Ground state of 9 logarithmic charges on the half-line x > 0 beside 1 fixed charge

9 classical unit charges move on the half-line x > 0, with the pair energy −ln|x − x′|. Each also has the energy U(x) = (1/2)x − (1/2) ln|x|, from a uniform field and a charge 1/2 fixed at 0. Find the lowest energy E₀, and how close small clusters come to it from below.

Bounds are rounded outwards (lower ones down, upper ones up). Gaps come from the printed bounds.

With the order fixed, every term is convex, so the energy lies above its tangent plane and a stationary point is that sector's minimum. Following Stieltjes, let y = Π(x − x_i). The force on x_i from the other mobile charges is y″/(2y′), and must equal U′ = 1/2 − (1/2)/x. So xy″ + (−x + 1)y′ vanishes at all 9 zeros of y, and is a multiple of y. The leading power fixes the factor as −9.

The operator acts as x ↦ −x + 1, x² ↦ −2x² + 4x, x³ ↦ −3x³ + 9x², x⁴ ↦ −4x⁴ + 16x³, x⁵ ↦ −5x⁵ + 25x⁴, x⁶ ↦ −6x⁶ + 36x⁵, x⁷ ↦ −7x⁷ + 49x⁶, x⁸ ↦ −8x⁸ + 64x⁷, x⁹ ↦ −9x⁹ + 81x⁸. Matching powers from the top, each coefficient is the one before times −81, −32, −49/3, −9, −5, −8/3, −9/7, −1/2, −1/9, so y is proportional to the Laguerre polynomial x⁹ − 81x⁸ + 2592x⁷ − 42336x⁶ + 381024x⁵ − 1905120x⁴ + 5080320x³ − 6531840x² + 3265920x − 362880, with zeros at 0.152, 0.807, 2.005, 3.783, 6.205, 9.373, 13.466, 18.834, 26.374.

The energy needs only symmetric functions. The discriminant Π(x_i − x_j)² is 2⁷³·3⁵⁰·5⁹·7¹³, while |y(0)| = 2⁷·3⁴·5·7 and Σx = 81. So
E₀ = 40.5 − 40 ln 2 − 27 ln 3 − 5 ln 5 − 7 ln 7,
which lies between −38.556980 and −38.556979.

Cluster bounds, for comparison. Averaging over all subsets of m charges, E is 72/(m(m − 1)) times the mean energy of a subset in the weaker field tU, with t = (m − 1)/8. The same equation gives a subset's minimum, here for some of the m. The last column is the gap per pair, relative to the unit coupling.
m | t | polynomial | best positions | minimum | factor | lower bound | gap
2 | 1/8 | x² − 18x + 9 | 0.515, 17.485 | −1.84381 | 36 | −66.378 | 77%
3 | 1/4 | x³ − 27x² + 135x − 45 | 0.359, 6.11, 20.531 | −4.52328 | 12 | −54.280 | 44%
4 | 3/8 | x⁴ − 36x³ + 342x² − 836x + 209 | 0.281, 3.301, 10.061, 22.356 | −8.09913 | 6 | −48.595 | 28%
6 | 5/8 | … | 0.204, 1.552, 4.26, 8.546, 14.886, 24.551 | −17.81669 | 12/5 | −42.761 | 12%
8 | 7/8 | … | 0.165, 0.967, 2.473, 4.746, 7.892, 12.106, 17.771, 25.88 | −30.83629 | 9/7 | −39.647 | 3.0%